Quantum bond vibrations in a C₁₄H₈⁺ skeleton with three five-membered rings and one six-membered ring

In a Su–Schrieffer–Heeger model without Coulomb terms, 13 π electrons in all, each of spin ½, move on 14 carbon atoms, bonded along 1–2–3–4–5–6–7–8–9–10–11–1, 3–10, 4–14–13–12–6, 5–9. The one-electron matrix h has −t on each of the 17 bonds, and each t is the coordinate of its own untruncated oscillator, with the potential (t − 1)²/κ and the quantum ω. In units of an unstrained bond's hopping, κ = 0.5 and ω = 0.1. Enclose the ground energy E, counted from the free oscillators' zero-point energy.

Bounds are rounded outwards (lower ones down, upper ones up), and both terms of a bond's energy are rounded so as to lower it. The tables' gaps come from the printed numbers.

At t = 1, det(x + h) = x¹⁴ − 17x¹² + 110x¹⁰ − 6x⁹ − 345x⁸ + 52x⁷ + 547x⁶ − 152x⁵ − 404x⁴ + 172x³ + 96x² − 60x + 7. The occupied Hückel levels are −2.595, −1.987, −1.654, −1.283, −0.918, −0.675, −0.461, the last singly, which before rounding give −18.683. A Lewis structure that doubles 1–11, 2–3, 4–5, 6–12, 7–8, 9–10, at t = 1.5, gives E ≤ −6·2.5 = −15.

At any geometry the electrons' energy is at least −tr|X| − μ, with X = h − μ, and tr|X| ≤ tr(A + XA⁻¹X)/2 for every matrix A > 0. That is quadratic in the t's, so H lies above a set of softened harmonic oscillators. For μ = 0 and a diagonal A, each atom adds −A/2. A bond gains −ct², with c the mean of 1/A on its two atoms, and its ground energy is −c/(1 − κc) + (ω/2)(√(1 − κc) − 1).
A = 2.1, as in McClelland's bound, gives E ≥ −14·1.05 − 17(0.625 + 0.0064) = −25.4338. Better, take A = 1.9 on the eight atoms with two bonds and 2.3 on the six atoms with three bonds:
five bonds of type 2–2: c = 10/19, 1 − κc = 14/19, energy −0.7143 − 0.0071
six bonds of type 2–3: c = 210/437, 1 − κc = 332/437, energy −0.6326 − 0.0065
six bonds of type 3–3: c = 10/23, 1 − κc = 18/23, energy −0.5556 − 0.0058
So E ≥ −(8·1.9 + 6·2.3)/2 − 5·0.7214 − 6·0.6391 − 6·0.5614 = −25.31.

From above, relaxing the bonds to t = 1 + κp, with p the bond order, moves the levels to −3.26, −2.53, −2.16, −1.62, −1.22, −0.97, −0.57, at an elastic cost of 2.716. From the unrounded levels, that determinant gives E ≤ −21.371, and mixing in states with one phonon and one electron–hole pair gives E ≤ −21.427 (20 ms). The tables give upper minus lower bound relative to the upper bound's gain over Hückel, here 2.744. The choice A = |X|, with μ at the Fermi level, makes the inequality exact at one geometry, but here μ lies on the half-filled level, so |X| is singular. The first two rows are worked above, and the last bound is a separate certificate with a full matrix A.
A | E ≥ | gap
a number | −25.4338 | 146%
by number of bonds | −25.31 | 142%
optimized (10 ms) | −21.778 | 13%

The optimized A leaves frequencies of 0.34 to 0.87 times ω. Against the determinant it loses 0.407, 32% of that in the potential's minimum and 68% in zero-point energy, while the phonon admixture gains 0.056. Uncertified:
bonds | relaxed t | mean t in the lower bound
1–2 | 1.27 | 1.28
1–11 | 1.32 | 1.32
2–3 | 1.32 | 1.31
3–4 | 1.23 | 1.23
3–10 | 1.15 | 1.16
4–5 | 1.27 | 1.27
4–14 | 1.26 | 1.27
5–6 | 1.30 | 1.29
5–9 | 1.17 | 1.17
6–7 | 1.18 | 1.19
6–12 | 1.31 | 1.31
7–8 | 1.41 | 1.39
8–9 | 1.22 | 1.23
9–10 | 1.33 | 1.31
10–11 | 1.26 | 1.25
12–13 | 1.30 | 1.30
13–14 | 1.36 | 1.35

one change | range of relaxed t | E ≥, optimized A | E ≤ | gap
ω = 0.03 | as above | −21.570 | −21.389 | 6.7%
ω = 0.3 | as above | −22.264 | −21.516 | 26%
ω = 0.5 | as above | −22.682 | −21.587 | 38%
ω = 1 | as above | −23.591 | −21.723 | 61%
κ = 0.1 | 1.03 to 1.08 | −19.347 | −19.231 | 21%
κ = 0.2 | 1.07 to 1.16 | −19.963 | −19.779 | 17%
κ = 0.3 | 1.10 to 1.24 | −20.571 | −20.327 | 15%
κ = 1.2 | 1.24 to 2.05 | −26.036 | −25.319 | 11%
κ = 1.5 | 1.26 to 2.33 | −27.896 | −27.008 | 11%